Bounds without integrals for a sech-type well in three-dimensional hyperbolic space

(a) A particle in three-dimensional hyperbolic space of curvature −1 has H = −∇² + V with V = −8 sech⁴r (ħ²/2m = 1), where r is the distance from a fixed point. E₀ is its lowest energy. Enclose E₀ between the extremes of local energies.
(b) As in (a), with V = −12 sech⁴r.

Bounds are rounded outwards (lower ones down, upper ones up). Gaps and percentages come from the rounded numbers as printed.

(a) The ground state has no node, so work among radial states. Here ∇²ψ = ψ″ + 2ψ′ coth r, with weight sinh²r. Put y = sech²r ∈ (0, 1], so that y′ = −2y tanh r, tanh²r = 1 − y and V = −8y².

The positive function φ = exp(−∫W dr) has the local energy U = Hφ/φ = V + div W − W², where div W = W′ + 2W coth r. Barta's inequality gives E₀ ≥ inf U. If φ has finite energy, its energy is an average of U, so E₀ ≤ sup U too.

With W = (a + by) tanh r, U = 2a − a² + (a² − 2ab + a)y + (2ab − b² + 3b − 8)y² + b²y³, and inf U is largest near a = 1.71 and b = 1.19. For W = (17/10 + 6y/5) tanh r,
  div W = 17/5 + 17y/10 + 18y²/5 and W² = 289/100 + 119y/100 − 66y²/25 − 36y³/25
  U = 51/100 + 51y/100 − 44y²/25 + 36y³/25
  U − 197/400 = 7/400 + 51y/100 − 44y²/25 + 36y³/25 = (y − 5/8)²(7/200 + 36y/25) + (1/200)(y − 7/8)² ≥ 0
so E₀ ≥ 197/400 > 0.492.

The same form can make sup U small instead. For W = (7/4 + 11y/10) tanh r,
  div W = 7/2 + 7y/4 + 33y²/10 and W² = 49/16 + 63y/80 − 66y²/25 − 121y³/100
  U = 7/16 + 77y/80 − 103y²/50 + 121y³/100
  29/50 − U = 57/400 − 77y/80 + 103y²/50 − 121y³/100 = (y − 1/3)²(94/75 − 121y/100) + 7/2160 + 3y/400 ≥ 0
so E₀ ≤ 29/50 = 0.58. Here W → 7/4 as r → ∞, so φ is normalizable.

With W = (a + by + ky²) tanh r, U = 2a − a² + (a² − 2ab + a)y + (2ab − 2ak − b² + 3b − 2k − 8)y² + (2ak + b² − 2bk + 5k)y³ + (2bk − k²)y⁴ + k²y⁵, and inf U is largest near a = 1.69, b = 1.32 and k = −0.161. For W = (27/16 + 21y/16 − 5y²/32) tanh r,
  div W = 27/8 + 27y/16 + 17y²/4 − 25y³/32 and W² = 729/256 + 405y/256 − 207y²/64 − 411y³/256 + 445y⁴/1024 − 25y⁵/1024
  U = 135/256 + 27y/256 − 33y²/64 + 211y³/256 − 445y⁴/1024 + 25y⁵/1024
  U − 135/256 = y(y − 1/2)²[(1 − y)(395/1024 − 25y/1024) + 77/5120] + (147/20480)y(y − 6/7)² ≥ 0
so E₀ ≥ 135/256 > 0.527.

So 0.527 ≤ E₀ ≤ 0.580, a gap of 11% of the binding energy (0.469 below the continuum at 1). Numerically (uncertified) E₀ ≈ 0.5311. On the same scale the lower bounds 0.492 and 0.527 miss it by 8.3% and 0.87%, and the upper by 10%.

(b) Put y = sech²r ∈ (0, 1], so that y′ = −2y tanh r, tanh²r = 1 − y and V = −12y².

With W = (a + by) tanh r, U = 2a − a² + (a² − 2ab + a)y + (2ab − b² + 3b − 12)y² + b²y³, and inf U is largest near a = 2.34 and b = 1.46. For W = (7/3 + 22y/15) tanh r,
  div W = 14/3 + 7y/3 + 22y²/5 and W² = 49/9 + 7y/5 − 352y²/75 − 484y³/225
  U = −7/9 + 14y/15 − 218y²/75 + 484y³/225
  U + 163/200 = 67/1800 + 14y/15 − 218y²/75 + 484y³/225 = (484/225)y(y − 7/10)² + (118/1125)(y − 679/1180)² + 919/368750 ≥ 0
so E₀ ≥ −163/200 = −0.815.

The same form can make sup U small instead. For W = (123/50 + 13y/10) tanh r,
  div W = 123/25 + 123y/50 + 39y²/10 and W² = 15129/2500 + 861y/2500 − 2353y²/500 − 169y³/100
  U = −2829/2500 + 5289y/2500 − 1697y²/500 + 169y³/100
  −441/625 − U = (y − 1/2)²(213/125 − 169y/100) + 109y/10000 ≥ 0
so E₀ ≤ −441/625 < −0.705. Here W → 123/50 as r → ∞, so φ is normalizable.

So −0.815 ≤ E₀ ≤ −0.705, a gap of 6.3% of the binding energy (1.75 below the continuum at 1). Numerically (uncertified) E₀ ≈ −0.7538. On the same scale the lower bound misses it by 3.5%, and the upper by 2.8%.